Zero-point isotope shift between ²⁰⁸Pb¹H and ²⁰⁸Pb²H

The ²Π state of ²⁰⁸Pb¹H, not rotating and with electron spin ignored, is modelled in cm⁻¹ on the whole line by

H = −28.404 d²/dx² + V, V = 22580y² + 300y³ + 1500y⁴ − 400y⁵, y = 1 − e⁻ˣ < 1.

Here x = 1.3(r − 1.845) for a bond length r in Å, and the reduced mass 1.003 u gives the kinetic coefficient K = 28.404. V was fitted to CCSD(T)/def2-TZVPP energies from 1.48 to 2.63 Å (rms error 5 cm⁻¹ about its unrounded minimum) and made to keep a single well outside that range; the rounded numbers define H.

For ²⁰⁸Pb²H (reduced mass 1.9948 u) V is the same and K = 14.282. With E(K) the lowest eigenvalue, bound Δ = E(28.404) − E(14.282), and the rms spread of r in ²⁰⁸Pb¹H. All claims are about this model, not about experiment.

Bounds, including derived ones and any figure marked "at least", are rounded outwards (lower ones down, upper ones up). Percentages of Δ come from the printed bounds, and ⟨V⟩ is the printed upper bound less the kinetic energy.

Sturm's theorem gives V ≥ 22626(y + 0.00013)² − 0.61, a Morse curve, so at each K used below

E(K) ≥ 1.00013√(22626K) − K/4 − 0.61.

This is 794.05 for ²⁰⁸Pb¹H and 564.35 for ²⁰⁸Pb²H. The state exp(−px − be⁻ˣ) has kinetic energy Kp/2. For ²⁰⁸Pb¹H, p = 27.8 and b = 28.3 give 394.81560 and ⟨V⟩ ≈ 400.43252, so E ≤ 795.24812, with energy variance 8.203. For ²⁰⁸Pb²H, p = 39.4 and b = 39.9 give 281.35540 and ⟨V⟩ ≈ 283.70914, so E ≤ 565.06454, with energy variance 3.260. From V ≥ 22700y² − 7, the next levels are at least 2338 and 1669. Temple's inequality subtracts 8.203/1542.8 and 3.260/1103.9, leaving the lower bounds 795.24279 and 565.06157.

Subtracting gives 228.9 ≤ Δ ≤ 230.9 with the Morse bound. But H is linear in K, so E(K) is concave, and the slope Δ/14.122 lies between those of chords reaching a distance h further out on either side, to fictitious masses. Errors in E are then multiplied by 14.122/h, while curvature costs more as h grows. With h = 2, the Morse formula gives E(30.404) ≥ 821.3 and E(12.282) ≥ 523.54, so

(821.3 − 795.24812)/2 ≤ Δ/14.122 ≤ (565.06454 − 523.54)/2, or 183 ≤ Δ ≤ 294.

The table repeats this with three grades of bound on E, each also calculated at the fictitious masses. The last multiplies the trial state by a sextic in y (5 ms per mass), which gives [795.246020, 795.246024] and [565.063169, 565.063171] for the two real ones.

Δ from | Morse | Temple | Temple, 7 functions
subtraction | [228.9, 230.9] | [230.1782, 230.1866] | [230.182849, 230.182855]
h = 7 | [182, 326] | [185, 325] | [185, 325]
h = 2 | [183, 294] | [192, 289] | [192, 289]
h = 0.6 | [166, 298] | [195, 282] | [195, 281]
h = 0.1 | [27, 380] | [195, 279] | [196, 279]
h = 0.03 | [−367, 615] | [193, 280] | [196, 279]

With the Morse bound, subtraction (0.87% of Δ) beats the best chords (48%, at h = 2). With Temple's, subtraction (0.0036% of Δ) beats the best chords (36%, at h = 0.1). With 7 functions, subtraction (2.6×10⁻⁶% of Δ) beats the best chords (36%, at h = 0.1). The table's best ends give 230.182849 ≤ Δ ≤ 230.182855 cm⁻¹. The harmonic rule √22580·(√28.404 − √14.282) = 232.971 is too high by at least 2.7; less the Morse term 14.122/4 it is 229.441, too low by at least 0.74.

The slope dE/dK is ⟨−d²/dx²⟩. Chords to K = 28.404 ± 0.03, with 11 functions, put it between 13.8962 and 13.9038, so Heisenberg's inequality gives Var x ≥ 1/(4·13.9038). In the other direction, the sum rule Σₙ(Eₙ − E₀)|x₀ₙ|² = 28.404 gives Var x ≤ 28.404/(E₁ − E₀). From V ≥ 23000(y + 0.0006)² − 33, E₂ ≥ 3833, and Lehmann's method with 10 functions proves E₁ − E₀ ≥ 1551.36. Dividing by the scale 1.3 Å⁻¹, the rms spread of r in ²⁰⁸Pb¹H lies in [10.314, 10.409] pm. A grid solution has 10.362 pm, with 1.8% of the sum rule beyond n = 1 (both uncertified). The harmonic value 10.2437 pm is too low by at least 0.070 pm.

Gaps and ratios use the printed bounds unless stated. Intermediate decimals and uncertified values are each rounded from full precision.